Counting the bound states of a well between two plateaus

A particle on the line has H = −d²/dx² + V with V = 8 tanh⁴x + 4 tanh³x (ħ²/2m = 1). How many levels E₀ < E₁ < … lie below the continuum? Also enclose the highest of them.

Bounds are rounded outwards (lower ones down, upper ones up). Gaps and percentages come from the rounded numbers as printed.

Put t = tanh x ∈ (−1, 1), so that t′ = 1 − t² and V = 8t⁴ + 4t³, which tends to 4 on the left and 12 on the right. The continuum starts at 4, which is also the min–max value of any level that doesn't exist.

The Rosen–Morse potential V₀ = 12t² + 3t has levels eₙ = 12 − (3 − n)² − (9/4)/(3 − n)² while 3 − n > √6/2, and a continuum from 9. Since
  V − V₀ + 5 = 8t⁴ + 4t³ − 12t² − 3t + 5 = (t + 1)[8(t − 3/4)²(t + 1) + (1/2)(1 − t)] ≥ 0
min–max gives E₂ ≥ 9 − 5 = 4. So there are at most two levels.

Take φ = e^(−3x/4) (sech x)^(5/4) and the orthogonal χ = (t + 3/5)φ. Matrix elements are taken as (g, Hh) = ∫(g′h′ + Vgh). Averaging over the normalized φ², (n + 5/2)⟨tⁿ⁺¹⟩ = n⟨tⁿ⁻¹⟩ − (3/2)⟨tⁿ⟩, so ⟨t⟩ = −3/5, ⟨t²⟩ = 19/35, ⟨t³⟩ = −47/105, ⟨t⁴⟩ = 23/55, ⟨t⁵⟩ = −1117/3003 and ⟨t⁶⟩ = 5303/15015. Then
  (φ, Hφ) = ⟨8t⁴ + 4t³ + 25t²/16 + 15t/8 + 9/16⟩ = 184/55 − 188/105 + 95/112 − 9/8 + 9/16 = 2126/1155
  (φ, Hχ) = ⟨8t⁵ + 44t⁴/5 + 417t³/80 + 57t²/16 + 7t/16 − 33/80⟩ = −8936/3003 + 92/25 − 6533/2800 + 1083/560 − 21/80 − 33/80 = −3968/10725
  (χ, Hχ) = ⟨8t⁶ + 68t⁵/5 + 5097t⁴/400 + 819t³/100 − 9t²/40 − 33t/20 + 121/400⟩ = 42424/15015 − 75956/15015 + 117231/22000 − 1833/500 − 171/1400 + 99/100 + 121/400 = 225152/375375
  ‖χ‖² = ⟨t² + 6t/5 + 9/25⟩ = 19/35 − 18/25 + 9/25 = 32/175
The Ritz values solve (E − 2126/1155)(E − 7036/2145) = 3444224/4601025, so E₀ ≤ 233/91 − √((10807/15015)² + 3444224/4601025) < 1.436 and E₁ ≤ 233/91 + √((10807/15015)² + 3444224/4601025) < 3.686. That is below 4, so the count is exactly two.

The Rosen–Morse potential V₀ = 204t²/25 + 54t/25 has levels eₙ = 204/25 − (12/5 − n)² − (729/625)/(12/5 − n)² while 12/5 − n > 3√3/5, and a continuum from 6. Since
  V − V₀ + 12/5 = 8t⁴ + 4t³ − 204t²/25 − 54t/25 + 12/5 = (t + 7/8)²[8(t − 5/8)² + 613/66900] + (1352/16725)(t + 59/832)² ≥ 0
min–max gives E₁ ≥ 6866/1225 − 12/5 = 3926/1225.

So 3.204 ≤ E₁ ≤ 3.686, a gap of 142% of its binding energy (0.339). Numerically (uncertified) E₁ ≈ 3.6613. On the same scale the lower bound misses it by 135%, and the upper by 7.3%.